18 spin-polarized electrons on Haldane's sphere at 2l = 31 with V₁ repulsion

N = 18 spin-polarized electrons share the 32 orbitals of one Landau level on a sphere, a finite shell with l = 31/2. That is the value 2l = (5/3) N + 1 of Jain's ν = 3/5 state. With n_m the number of pairs of angular momentum 2l − m (m odd), and Haldane's pseudopotentials V_m as coefficients,
H = n₁.
Bound the ground-state energy E.

Bounds are rounded outwards (lower ones down, upper ones up), and the certificate's constant down. Gaps come from the printed numbers.

The 16 numbers n_m ≥ 0 sum to 153. Spread evenly over the pair states they give 18.82, the mean energy of all 4.7×10⁸ states. The occupations 01111100000011111111000000111110 of the L_z orbitals give E ≤ 13.75. An unrestricted determinant (0.2 s) gives E ≤ 12.85. Gaps to the best upper bound are given as shares of the 5.97 gained below that mean.

Minimizing ⟨H⟩ over mean n_m, under conditions that every state obeys, bounds E from below. The rank-k density multipole has the square G_k = 18 + 2 Σ R_k(m) n_m ≥ 0, where the 6j symbol in R_k(m) = 32(−1)^m{31/2 31/2 31−m; 31/2 31/2 k} makes it a polynomial in x = (31 − m)(32 − m)/511.5 − 1: R₁ = x, R₂ = (1023 x² + 2 x − 341)/680. The 14 holes form h_m = n_m − (1/8) w_m ≥ 0 pairs in a channel of w_m states, so n₁ ≥ 61/8, n₃ ≥ 57/8, n₅ ≥ 53/8 and so on.
The G_k with k ≤ 4 leave the bound at the trivial 0.
With G₁, …, G₅ alone, the minimum 3.08 has n₁ ≈ 3.08, n₃ ≈ 47.99, n₉ ≈ 14.01, n₁₁ ≈ 50.06, n₂₁ ≈ 25.73 and n₂₃ ≈ 12.12, where R₅ ≈ −0.365, −0.160, −0.003, −0.282, 0.419, 0.261 and G₁ = G₂ = G₃ = G₄ = G₅ = 0. Dually, with rounded multipliers, every V_m ≥ 0.1887 + 0.5699 R₁ + 0.7763 R₂ + 0.7601 R₃ + 0.5246 R₄ + 0.2357 R₅, and Σ R_k n_m ≥ −9, so E ≥ 153·0.1887 − 9·2.8666 ≥ 3.07.
With G₁, …, G₆ alone, the minimum 3.87 has n₁ ≈ 3.87, n₃ ≈ 45.76, n₉ ≈ 28.79, n₁₁ ≈ 30.75, n₁₉ ≈ 26.73, n₂₁ ≈ 11.33 and n₃₁ ≈ 5.77, where R₆ ≈ −0.456, 0.161, −0.319, −0.146, −0.096, −0.364, 1.000 and G₁ = G₂ = G₃ = G₄ = G₅ = G₆ = 0. Dually, again with rounded multipliers, every V_m ≥ 0.2104 + 0.5897 R₁ + 0.8130 R₂ + 0.7997 R₃ + 0.5797 R₄ + 0.2894 R₅ + 0.0757 R₆, so E ≥ 153·0.2104 − 9·3.1472 ≥ 3.86.
With G₁, …, G₁₀ alone, the minimum 3.93 has n₁ ≈ 3.936, n₃ ≈ 45.54, n₉ ≈ 31.85, n₁₁ ≈ 24.95, n₁₅ ≈ 1.83, n₁₇ ≈ 16.25, n₂₁ ≈ 19.86, n₂₃ ≈ 4.53 and n₃₁ ≈ 4.25, where R₁₀ ≈ −0.184, −0.144, −0.251, −0.003, −0.046, −0.281, 0.321, 0.084, 1.000 and G₁ = G₂ = G₃ = G₄ = G₅ = G₆ = G₉ = G₁₀ = 0.
Each row gives the bound, and the multipole that its minimum violates most, both from unrounded n_m.
conditions | E ≥ | gap | worst multipole | time
G_k, k ≤ 4 | 0.00 | 215% | G₅ = −66 | 1 ms
G_k, k ≤ 5 | 3.08 | 164% | G₁₃ = −27 | 2 ms
G_k, k ≤ 6 | 3.87 | 150% | G₉ = −21 | 3 ms
G_k, k ≤ 8 | 3.87 | 150% | G₉ = −21 | 4 ms
G_k, k ≤ 10 | 3.93 | 149% | G₁₃ = −22 | 7 ms
G_k, k ≤ 12 | 4.14 | 146% | G₁₃ = −34 | 10 ms
G_k, k ≤ 16 | 5.96 | 115% | all ≥ 0 | 20 ms
all G_k, holes | 7.62 | 88% | all ≥ 0 | 0.2 s

A rounded certificate for the full linear program subtracts
h₁
from H, leaving the constant 7.62500 and pair energies ≥ 0.00000. So E ≥ 0 + 7.62500 ≥ 7.62. The best trial state's excess of 5.23 over that sits, by unrounded values, in h₁ (100%).

For cubic O, O†O + OO† has no three-body part, so it constrains the n_m too. Its positivity for O = a†a†a† (T1: 42 blocks up to 5×5, 70 ms) leaves the bound as it is. Adding O = a†a†a (T2: 46 blocks up to 16×16, 0.2 s) gives 9.74 (gap 52%). In all, 9.74 ≤ E ≤ 12.85, with the lower bound from the run with T2, whose own certificate isn't printed.

The mean n_m for m ≤ 19 at each optimum, and the structure factor from all the unrounded n_m (uncertified):
m | x | spread evenly | linear program | + T1, T2 | best trial
1 | 0.82 | 18.82 | 7.63 | 9.75 | 12.85
3 | 0.59 | 17.58 | 31.75 | 26.91 | 21.33
5 | 0.37 | 16.35 | 10.23 | 15.96 | 18.15
7 | 0.17 | 15.11 | 14.68 | 10.92 | 13.01
9 | −0.01 | 13.88 | 20.28 | 13.52 | 12.71
11 | −0.18 | 12.65 | 6.51 | 15.99 | 13.94
13 | −0.33 | 11.41 | 10.23 | 13.24 | 13.30
15 | −0.47 | 10.18 | 8.93 | 10.12 | 10.95
17 | −0.59 | 8.95 | 16.93 | 7.57 | 8.54
19 | −0.70 | 7.71 | 10.51 | 6.99 | 7.05
G_k/18 for k = 1, …, 12, linear program: 0, 0, 0, 0, 0.43, 1.55, 0.57, 2.32, 1.16, 0, 0, 0.
+ T1, T2: 0.00, 0.05, 0.11, 0.21, 0.37, 0.97, 1.72, 0.97, 0.66, 0.48, 0.35, 0.23.
Best trial: 0.05, 0.14, 0.24, 0.36, 0.45, 0.97, 1.09, 0.60, 0.59, 0.54, 0.49, 0.42.

Adding ⟨H⟩ ≤ 12.85 and extremizing each quantity proves that every ground state has 16.30 ≤ ⟨n₃⟩ ≤ 27.44, 2.57 ≤ ⟨G₇⟩ ≤ 38.05 and G₁ ≤ 12.1. As L(L + 1) = 255.75 G₁, its angular momentum is L ≤ 55, out of a possible 126.